Ground state of a quantum graph with two independent loops and six Dirichlet ends

The wires are AD, CE, CF, DF, GH, JK, JL, LN, DO, HO, LO, MO of length 1; AB, BC, BM, FG, GJ, HI, KM, AO, KO of length 2. On each, the Hamiltonian is −d²/dx². At an end marked O, ψ = 0. At the vertices A to N, ψ is continuous and its outgoing slopes add up to zero. Bound the lowest level λ₁.

Bounds are rounded outwards (lower ones down, upper ones up), and the tabulated energies are rounded up. Gaps come from the printed bounds.

The total length is 30, and cutting CE, HI or LN would isolate a part from O, so rearrangement onto an interval with one free end gives λ₁ ≥ π²/3600 ≥ 0.00274.

The torsion function w solves −w″ = 1. Its vertex values, named after the vertices, obey Σ(own − neighbour's)/ℓ = Σℓ/2, summed over a vertex's wires, of lengths ℓ:

4A − B − 2D = 5
−A + 3B − C − M = 6
−B + 5C − 2E − 2F = 4
−2A + 6D − 2F = 3
−2C + 2E = 1
−2C − 2D + 5F − G = 4
−F + 4G − 2H − J = 5
−2G + 5H − I = 4
−H + I = 2
−G + 5J − 2K − 2L = 4
−2J + 4K − M = 5
−2J + 6L − 2N = 3
−B − K + 4M = 5
−2L + 2N = 1

So (A, B, C, D, E, F, G, H, I, J, K, L, M, N) = (4216, 6184, 7062, 3685, 7393, 5846, 5088, 3537, 4861, 4122, 3714, 2723, 3302, 3054)/662.

wire | ℓ | w, with x from the first end | maximum | ∫w | ∫w²
AB | 2 | 2108/331 + 823x/331 − x²/2 | 9.341 at B | 16.3766 | 135.61
AD | 1 | 2108/331 − 100x/331 − x²/2 | 6.369 at A | 6.0509 | 36.67
BC | 2 | 3092/331 + 1101x/662 − x²/2 | 10.72 at x = 1101/662 | 20.6757 | 214.08
BM | 2 | 3092/331 − 779x/662 − x²/2 | 9.341 at B | 14.9960 | 115.64
CE | 1 | 3531/331 + x − x²/2 | 11.168 at E | 11.0010 | 121.04
CF | 1 | 3531/331 − 885x/662 − x²/2 | 10.67 at C | 9.8326 | 96.96
DF | 1 | 3685/662 + 1246x/331 − x²/2 | 8.831 at F | 7.2820 | 53.92
FG | 2 | 2923/331 + 283x/662 − x²/2 | 8.922 at x = 283/662 | 17.1833 | 147.90
GH | 1 | 2544/331 − 610x/331 − x²/2 | 7.686 at G | 6.5977 | 43.99
GJ | 2 | 2544/331 + 179x/662 − x²/2 | 7.722 at x = 179/662 | 14.5791 | 106.67
HI | 2 | 3537/662 + 2x − x²/2 | 7.343 at I | 13.3525 | 89.86
JK | 1 | 2061/331 − 77x/662 − x²/2 | 6.227 at J | 6.0018 | 36.05
JL | 1 | 2061/331 − 534x/331 − x²/2 | 6.227 at J | 5.2533 | 27.97
KM | 2 | 1857/331 + 228x/331 − x²/2 | 5.848 at x = 228/331 | 11.2649 | 63.56
LN | 1 | 2723/662 + x − x²/2 | 4.613 at N | 4.4466 | 19.79
AO | 2 | 2108/331 − 723x/331 − x²/2 | 6.369 at A | 7.0352 | 31.55
DO | 1 | 3685/662 − 1677x/331 − x²/2 | 5.566 at D | 2.8666 | 10.80
HO | 1 | 3537/662 − 1603x/331 − x²/2 | 5.343 at H | 2.7548 | 9.97
KO | 2 | 1857/331 − 1195x/662 − x²/2 | 5.610 at K | 6.2769 | 24.99
LO | 1 | 2723/662 − 1196x/331 − x²/2 | 4.113 at L | 2.1400 | 5.99
MO | 1 | 1651/331 − 2971x/662 − x²/2 | 4.988 at M | 2.5773 | 8.72

For a positive function, the least value of −w″/w is a lower bound (Barta), so λ₁ ≥ 1/max w ≥ 0.08954. As a trial state, w gives λ₁ ≤ ∫w/∫w² ≈ 188.54/1401.7, at most 0.1346.

Grounding one more vertex (ψ = 0 there) gives a lowest level of at most λ₂. The new torsion function peaks at 377/45 for A, 6.640 for B, 6.199 for C, 7.710 for D, 6.647 for E, 5.651 for F, 8.600 for G, 10.07 for H, 10.77 for I, 10.14 for J, 10.35 for K, 10.78 for L, 9.689 for M and 10.99 for N. With F grounded it has A = 108/31, B = 174/31, C = 329/93, D = 103/62, E = 751/186, G = 400/93, H = 679/186, I = 1051/186, J = 152/31, K = 433/93, L = 107/31, M = 355/93, N = 245/62 and peaks at I, so Barta gives λ₂ ≥ 0.176.

The energy of w is 188.54/1401.7 ≈ 0.1345, and its variance is 30/1401.7 − 0.1345² ≈ 0.00331. Temple's bound is 0.1345 − 0.00331/(0.176 − 0.1345), so λ₁ ≥ 0.0547, no better than Barta's 0.08954. Each further step solves −v″ = w and replaces w by v. The table gives its energy and variance, and Temple's bound both with λ₂ ≥ 0.176 and with λ₂ ≥ 0.263, which an exact count of levels proves.

step | upper | variance | lower, with 0.176 | with 0.263 | smaller gap/upper | time so far
1 | 0.13451 | 0.00331 | 0.0547 | 0.1087 | 19% | <1 ms
2 | 0.1296 | 0.000163 | 0.1260 | 0.1283 | 1.0% | 3 ms
3 | 0.128847 | 2.8×10⁻⁵ | 0.12825 | 0.12863 | 0.17% | 7 ms
4 | 0.1287046 | 5.74×10⁻⁶ | 0.128583 | 0.128661 | 0.034% | 10 ms